The π population of O1 in malonaldehyde enol from density matrices under an energy cap

Malonaldehyde enol, C₃H₄O₂, has the SMILES O/C=C\C=O, whose order numbers its heavy atoms. It is held planar, with these (y, z) in Å: O1 (1.24, 1.24), C2 (−0.08, 1.16), C3 (−0.78, −0.01), C4 (−0.06, −1.26), O5 (1.18, −1.35), H on O1 (1.58, 0.29). The other hydrogens lie on the outer bisectors, with C–H = 1.09 Å. Ĥ is the Coulomb Hamiltonian of 6 π electrons (32 more are frozen) in 5 orbitals: π₁² π₂² π₃² of Hartree–Fock (RHF) in cc-pVDZ, and the 2 virtual π combinations closest to the STO-3G space. Its rounded integrals define a finite-basis problem, not the continuum one. Energies are in mEh, with totals counted from E(RHF) = −265.654 Eh. The Fock levels are π₁ −599 (59% on O1), π₂ −532 (52% on O5), π₃ −361 (53% on C3), π₄ 168 (37% on C2) and π₅ 351 (34% on C3). Percentages are uncertified weights of orbitals on atoms and, below, of vectors in excitations i → a of the RHF determinant (only the largest are listed).

ψ is the lowest of 50 ¹A′ states (in Cs), and A is the π population of O1, the number of electrons in its atomic orbital. Operators are projected on these states. Atomic orbitals are the valence STO-3G functions, projected on the active orbitals and Löwdin-orthogonalized. Enclose ⟨A⟩ in ψ by semidefinite programs over the 190 elements of the one- and two-electron density matrices, given the electron number N, the spin S and an upper bound U on the energy. Bounds are rounded outwards. Widths are taken from the printed bounds; other table entries, intermediate steps and diagnostics use unrounded values.

The one-electron matrix of A has the rounded eigenvalues 0 (×4), 1. Filling the unrounded ones from either end with 3 pairs gives A₋ = 0 ≤ A ≤ A₊ = 2. Shell by shell, RHF gives 2×0.5948 (π₁) + 2×0.1553 (π₂) + 2×0.1544 (π₃) ≈ 1.809. Every state has ⟨O†O⟩ ≥ 0 for O ~ aa (D), a†a† (Q) and a†a (G), and ⟨O†O + OO†⟩ ≥ 0 for aaa (T1) and a†aa (T2). For O ~ a†a that keep its spin and spatial symmetry, the eigenstate ψ also obeys 10 Brillouin equations ⟨[Ĥ, O]⟩ = 0 (B) and, being the lowest, stability, ⟨[O†, [Ĥ, O]]⟩ ≥ 0 (St). So ⟨A⟩ lies between the extremes of A over all density matrices that pass these tests and have ⟨Ĥ⟩ ≤ U; no gap is needed. With U = −41.60, from full CI, verified dual solutions give these intervals, whose widths are in units of 0.00584, the distance from RHF's 1.80892 to the uncertified true 1.81476:
conditions | largest block | seconds | energy ≥ | ⟨A⟩ | width
D and occupations ≤ 2 | 15 | 0.086 | −1486 | [A₋, A₊] | 340
DQ | 15 | 0.12 | −67 | [1.56, 1.96] | 68
DQG | 25 | 0.19 | −44.5 | [1.74, 1.87] | 22
DQG + B | 25 | 0.18 | −44.5 | [1.779, 1.833] | 9.2
DQG + T1 + T2 | 125 | 1.8 | −41.609 | [1.8113, 1.8181] | 1.2
DQG + T1 + T2 + B | 125 | 1.9 | −41.609 | [1.8133, 1.8161] | 0.48

B removes 58% of the DQG width. It cannot raise the energy bound, since the relaxed set is closed under orbital rotations. T1 and T2 take the distance from that bound to U from 2.9 to 0.009, for which a square-root law predicts a width of 0.13×√(0.009/2.9) ≈ 0.0072; it is 0.0068. Keeping occupations between 0 and 2, DQG + B gives [1.769, 1.837] without D, [1.68, 1.84] without Q and [1.67, 1.86] without G.

On states of this N and S, with the squares O†O sorted by O's spin, the DQG certificates read, with rounded multipliers, A − 1.74 ⪰ 0.0127(U − Ĥ) + squares, whose mean in ψ includes 32% from singlet Q, 24% from singlet G and 24% from triplet G; and 1.87 − A ⪰ 0.00969(U − Ĥ) + squares, whose mean in ψ includes 34% from singlet Q, 24% from singlet G and 20% from singlet D. DQG's extreme one-electron density matrices (uncertified) differ most in:
element | of A | at the minimum | in ψ | at the maximum
π₁–π₄ | 0.2 | −0.068 | −0.005 | 0.063
π₃–π₄ | 0.102 | 0.004 | 0.076 | 0.123
π₁–π₅ | 0.13 | −0.053 | −0.015 | 0.018
π₂–π₄ | 0.102 | −0.088 | −0.048 | −0.020
The minimum has |⟨[Ĥ, O]⟩| = 70 for the rotation of π₁ into π₄, and a violated doublet T2 condition, led by a†(π₄) a(π₅) a(π₂). The maximum has |⟨[Ĥ, O]⟩| = 66 for the rotation of π₁ into π₄, and a violated doublet T2 condition, led by a†(π₄) a(π₅) a(π₂).

Looser caps give these intervals, beside the extremes over genuine states under the same cap:
cap U | all ¹A′ states (uncertified) | DQG | DQG + B | DQG + B + St
none | – | [A₋, A₊] | [0.00, 2.00] | [0.67, 1.94]
0 (RHF) | [1.52, 1.98] | [1.50, 1.99] | [1.63, 1.87] | [1.63, 1.87]
−40.2 (CISD) | [1.768, 1.857] | [1.72, 1.89] | [1.771, 1.837] | [1.771, 1.837]
−41.60 (full CI) | [1.8118, 1.8177] | [1.74, 1.87] | [1.779, 1.833] | [1.779, 1.833]

Under the RHF and CISD caps, DQG + B gives a narrower interval than perfect knowledge of which density matrices belong to states would. With no cap, B and St leave 64% of DQG's interval, and B alone 100%. The RHF value, 1.80892, is first excluded by DQG + T1 + T2, and DQG + T1 + T2 + B proves that correlation in this space raises ⟨A⟩ by 0.0043 to 0.0072.